Magnetization steps of spins 1 on a ring of 15 with third-neighbour bonds

All 15 sites have spin s = 1. H = Σ J Sᵢ·Sⱼ over 30 bonds:
J = 1 on the path 1–2–…–15, 1–4, 1–13, 1–15, 2–5, 2–14, 3–6, 3–15, 4–7, 5–8, 6–9, 7–10, 8–11, 9–12, 10–13, 11–14, 12–15
Bound the lowest energy E(S) of each total spin. With M the total Sᶻ, which M are provably the ground state's in H − hM?

Bounds on E(S) are rounded outwards (lower ones down, upper ones up), and the largest ε is rounded up. Gaps, steps and percentages come from the printed numbers.

The polarized state has E(15) = 30×1 = 30. A magnon Σ uᵢS⁻ᵢ lowers this by ε if εuᵢ = Σⱼ J sⱼ(uᵢ − uⱼ). Here Σⱼ J sⱼ is 4 on every site, which leads to ε(ε − 3)²(ε − 5)⁴(ε⁴ − 17ε³ + 99ε² − 233ε + 181)² = 0. The largest ε is the top root of ε⁴ − 17ε³ + 99ε² − 233ε + 181, just under 7.5744 (2-fold). With each spin split into 2s spins 1/2, magnons are bosons whose hard cores and SᶻSᶻ repulsion (J > 0) only raise the energy, so E(15 − k) ≥ 30 − 7.5744k, and ε is the saturation field.

For S = 6, split H − 4M into solvable pieces and their symmetry images, whose minima add up to a lower bound. S(A) sums the spins on the sites A, and a ⊗ b → c gives the sizes of two spins and of their sum. M′ is a piece's own M:
  0.5 S(1,3)·S(4,15) − M′ is least at 2 ⊗ 2 → 1: 0.5×(−5) − 1×1 = −3.5 [15 images]
Bonds in several pieces get their full J: 2×0.5 = 1 on 1–2, 1–4 (and bonds equivalent by symmetry). The pieces' fields total 4×1 = 4 on every site. The sum is −15×3.5 = −52.5, so at M = S, E(S) ≥ −52.5 + 4S.

A moment bound minimizes ⟨H⟩ requiring only ⟨O†O⟩ ≥ 0 for spin polynomials O of a given degree (at degree 3, scalars and vectors on connected sites), and that S² acts as S(S+1) in the moments used. From degree 2 it also uses two facts about a sector's lowest state: ⟨[H, Sᵢ·Sⱼ×Sₖ]⟩ = 0, and ⟨[O, [H, O]]⟩ ≥ 0 for O = Σ c Sᵢ·Sⱼ. At S = 6 the sizes are 7 (<0.1 s), 231 (0.5 s) and 1857 (11 s) moments. Certified bounds on E(S), with the pieces retuned for each S:
S | multiplets | magnons ≥ | pieces ≥ | degree 1 ≥ | degree 2 ≥ | degree 3 ≥ | trial ≤
14 | 14 | 22.425 | 22.000 | −0.595 | 22.061 | 22.413 | 22.426
13 | 105 | 14.851 | 14.000 | −7.665 | 14.645 | 14.965 | 15.259
12 | 545 | 7.276 | 6.000 | −14.229 | 7.743 | 8.117 | 8.554
11 | 2170 | −0.298 | −1.500 | −20.288 | 1.357 | 1.779 | 2.324
10 | 6993 | −7.872 | −7.500 | −25.843 | −4.513 | −4.061 | −3.422
9 | 18,837 | −15.447 | −13.500 | −30.892 | −9.865 | −9.397 | −8.678
8 | 43,290 | −23.021 | −19.500 | −35.437 | −14.695 | −14.223 | −13.439
7 | 85,995 | −30.596 | −24.500 | −39.477 | −19.000 | −18.533 | −17.701
6 | 148,785 | −38.170 | −28.500 | −43.011 | −22.776 | −22.320 | −21.461
5 | 224,796 | −45.744 | −32.500 | −46.041 | −26.017 | −25.578 | −24.719
4 | 295,659 | −53.319 | −36.500 | −48.566 | −28.714 | −28.296 | −27.475
3 | 334,425 | −60.893 | −37.500 | −50.586 | −30.858 | −30.459 | −29.728
2 | 315,420 | −68.468 | −37.500 | −52.101 | −32.444 | −32.058 | −31.484
1 | 227,475 | −76.042 | −37.500 | −53.111 | −33.485 | −33.101 | −32.743
0 | 83,097 | −83.616 | −37.500 | −53.615 | −33.994 | −33.591 | −33.521

Relative to the spectrum's width, about 30 + 33.521 = 63.521, the worst gaps to the trial energies are 79% for magnons (at S = 0), 14% for pieces (at S = 4), 36% for degree 1 (at S = 14), 2.1% for degree 2 (at S = 6) and 1.4% for degree 3 (at S = 5).

M = S is lowest wherever its trial energy − hS is below the lower bound − hS′ of every other spin S′. That proves these steps below saturation:
  M = 0 between h = 0 and −33.101 + 33.521 = 0.42
  M = 13 between h = 15.259 − 8.117 = 7.142 and 22.425 − 15.259 = 7.166
  M = 14 between h = 22.426 − 14.965 = 7.461 and 30 − 22.426 = 7.574
The widest of these, at M = 0, spans 5.5% of the saturation field. The table leaves M = 1, 2, 3, 4, 5, 6, 7, 8, 9, 10, 11 and 12 undecided.